Testing the textbook uncertainty estimate for a quadratic-plus-quartic potential in three dimensions

(a) A particle in three dimensions has H = −∇² + V with V = r⁴/4 − r²/4 (ħ²/2m = 1). E₀ is its lowest energy. The kinetic energy here is at least ⟨1/r⟩². Let C be the minimum over s > 0 of F = 1/s² + V(s). Prove or refute the claim E₀ ≥ C.
(b) As in (a), with V = r⁴/2 − r²/4.
(c) As in (a), with V = r⁴ − r²/4.

Bounds, including those on C, are rounded outwards (lower ones down, upper ones up). Gaps and percentages come from the rounded numbers as printed.

(a) The ground state has no node, so work among radial states. Here ∇²ψ = ψ″ + 2ψ′/r, with weight r².

Jensen's inequality would settle it if V were convex in 1/r, but −r²/4 is concave in it. Here F = s⁴/4 − s²/4 + 1/s², and
  s²(F − 17/20) = s⁶/4 − s⁴/4 − 17s²/20 + 1 = (s² − 7/5)²(s²/4 + 11/60) + (4/15)(s² − 31/20)² ≥ 0
while F(5/4) = 625/1024 − 25/64 + 16/25 = 22009/25600 < 0.860. So C is at most that, and at least 17/20 = 0.85.

For real W(r), integrating ‖ψ′ + Wψ‖² by parts gives H = A†A + U, with A = d/dr + W and U = V + div W − W², where div W = W′ + 2W/r (it is enough to treat ψ that vanish near r = 0). As A†A ≥ 0, E₀ ≥ inf U, and a number lies under U if the difference can be written with no negative term. With W = ar, U = r⁴/4 − (a² + 1/4)r² + 3a, and inf U is largest near a = 0.817. For W = r,
  div W = 3 and W² = r²
  U = r⁴/4 − 5r²/4 + 3
  U − 23/16 = r⁴/4 − 5r²/4 + 25/16 = (1/4)(r² − 5/2)² ≥ 0
so E₀ ≥ 23/16 > 1.437. That exceeds C, so the claim is true here.

Upper bound. The mean energy of any trial state is at least E₀. The state ψ = e^(−ar²/2) has ⟨rⁿ⁺²⟩/⟨rⁿ⟩ = (n + 3)/(2a), and kinetic energy 3a/2. So ⟨H⟩ = 3a/2 + 15/(16a²) − 3/(8a), which has a minimum near a = 1.00, and a = 1 gives E₀ ≤ 3/2 + 15/16 − 3/8 = 33/16 < 2.063.

A more flexible state does better. Take ψ = (1 + r²/2)φ with φ = e^(−3r²/4), so that ψ′/φ = −3r³/4 − r/2. Averaging over the normalized φ², ⟨rⁿ⁺²⟩/⟨rⁿ⟩ = (n + 3)/3, so ⟨r²⟩ = 1, ⟨r⁴⟩ = 5/3, ⟨r⁶⟩ = 35/9 and ⟨r⁸⟩ = 35/3. Then
  norm = ⟨r⁴/4 + r² + 1⟩ = 5/12 + 1 + 1 = 29/12
  kinetic = ⟨9r⁶/16 + 3r⁴/4 + r²/4⟩ = 35/16 + 5/4 + 1/4 = 59/16
  potential = ⟨r⁸/16 + 3r⁶/16 − r²/4⟩ = 35/48 + 35/48 − 1/4 = 29/24
and E₀ ≤ (59/16 + 29/24)/(29/12) = 235/116 < 2.026.

So 1.437 ≤ E₀ ≤ 2.026, a gap of 28% of the zero-point energy (2.08). Numerically (uncertified) E₀ ≈ 2.0206. On the same scale the lower bound misses it by 28%, and the upper bounds 2.063 and 2.026 by 2.0% and 0.26%. C ≈ 0.8528 lies below the numerical E₀ by 56% of that scale.

(b) Jensen's inequality would settle it if V were convex in 1/r, but −r²/4 is concave in it. Here F = s⁴/2 − s²/4 + 1/s², and
  s²(F − 39/32) = s⁶/2 − s⁴/4 − 39s²/32 + 1 = (1/2)s²(s² − 5/4)² + (s² − 1)² ≥ 0
while F(1) = 1/2 − 1/4 + 1 = 5/4 = 1.25. So C is at most that, and at least 39/32 > 1.2187.

With W = ar, U = r⁴/2 − (a² + 1/4)r² + 3a, and inf U is largest near a = 1.07. For W = r,
  div W = 3 and W² = r²
  U = r⁴/2 − 5r²/4 + 3
  U − 11/5 = r⁴/2 − 5r²/4 + 4/5 = (1/2)(r² − 5/4)² + 3/160 ≥ 0
so E₀ ≥ 11/5 = 2.2. That exceeds C, so the claim is true here.

Upper bound. The state ψ = e^(−ar²/2) has ⟨rⁿ⁺²⟩/⟨rⁿ⟩ = (n + 3)/(2a), and kinetic energy 3a/2. So ⟨H⟩ = 3a/2 + 15/(8a²) − 3/(8a), which has a minimum near a = 1.30, and a = 4/3 gives E₀ ≤ 2 + 135/128 − 9/32 = 355/128 < 2.7735.

A more flexible state does better. Take ψ = (1 + 5r²/8)φ with φ = e^(−15r²/16), so that ψ′/φ = −75r³/64 − 5r/8. Averaging over the normalized φ², ⟨rⁿ⁺²⟩/⟨rⁿ⟩ = 4(n + 3)/15, so ⟨r²⟩ = 4/5, ⟨r⁴⟩ = 16/15, ⟨r⁶⟩ = 448/225 and ⟨r⁸⟩ = 1792/375. Then
  norm = ⟨25r⁴/64 + 5r²/4 + 1⟩ = 5/12 + 1 + 1 = 29/12
  kinetic = ⟨5625r⁶/4096 + 375r⁴/256 + 25r²/64⟩ = 175/64 + 25/16 + 5/16 = 295/64
  potential = ⟨25r⁸/128 + 135r⁶/256 + 3r⁴/16 − r²/4⟩ = 14/15 + 21/20 + 1/5 − 1/5 = 119/60
and E₀ ≤ (295/64 + 119/60)/(29/12) = 6329/2320 < 2.7281.

So 2.2000 ≤ E₀ ≤ 2.7281, a gap of 19% of the zero-point energy (2.76). Numerically (uncertified) E₀ ≈ 2.72435. On the same scale the lower bound misses it by 19%, and the upper bounds 2.7735 and 2.7281 by 1.8% and 0.14%. C ≈ 1.23898 lies below the numerical E₀ by 54% of that scale.

(c) Jensen's inequality would settle it if V were convex in 1/r, but −r²/4 is concave in it. Here F = s⁴ − s²/4 + 1/s², and
  s²(F − 5/3) = s⁶ − s⁴/4 − 5s²/3 + 1 = (s² − 5/6)²(s² + 17/12) + 7/432 ≥ 0
while F(7/8) = 2401/4096 − 49/256 + 64/49 < 1.71. So C is at most that, and at least 5/3 > 1.66.

With W = ar, U = r⁴ − (a² + 1/4)r² + 3a, and inf U is largest near a = 1.38. For W = 3r/2,
  div W = 9/2 and W² = 9r²/4
  U = r⁴ − 5r²/2 + 9/2
  U − 47/16 = r⁴ − 5r²/2 + 25/16 = (r² − 5/4)² ≥ 0
so E₀ ≥ 47/16 > 2.93. That exceeds C, so the claim is true here.

Upper bound. The state ψ = e^(−ar²/2) has ⟨rⁿ⁺²⟩/⟨rⁿ⟩ = (n + 3)/(2a), and kinetic energy 3a/2. So ⟨H⟩ = 3a/2 + 15/(4a²) − 3/(8a), which has a minimum near a = 1.66, and a = 5/3 gives E₀ ≤ 5/2 + 27/20 − 9/40 = 29/8 < 3.63.

A more flexible state does better. Take ψ = (1 + r²/2)φ with φ = e^(−9r²/8), so that ψ′/φ = −9r³/8 − 5r/4. Averaging over the normalized φ², ⟨rⁿ⁺²⟩/⟨rⁿ⟩ = 2(n + 3)/9, so ⟨r²⟩ = 2/3, ⟨r⁴⟩ = 20/27, ⟨r⁶⟩ = 280/243 and ⟨r⁸⟩ = 560/243. Then
  norm = ⟨r⁴/4 + r² + 1⟩ = 5/27 + 2/3 + 1 = 50/27
  kinetic = ⟨81r⁶/64 + 45r⁴/16 + 25r²/16⟩ = 35/24 + 25/12 + 25/24 = 55/12
  potential = ⟨r⁸/4 + 15r⁶/16 + 3r⁴/4 − r²/4⟩ = 140/243 + 175/162 + 5/9 − 1/6 = 497/243
and E₀ ≤ (55/12 + 497/243)/(50/27) = 6443/1800 < 3.58.

So 2.93 ≤ E₀ ≤ 3.58, a gap of 18% of the zero-point energy (3.59). Numerically (uncertified) E₀ ≈ 3.571. On the same scale the lower bound misses it by 18%, and the upper bounds 3.63 and 3.58 by 1.6% and 0.25%. C ≈ 1.686 lies below the numerical E₀ by 53% of that scale.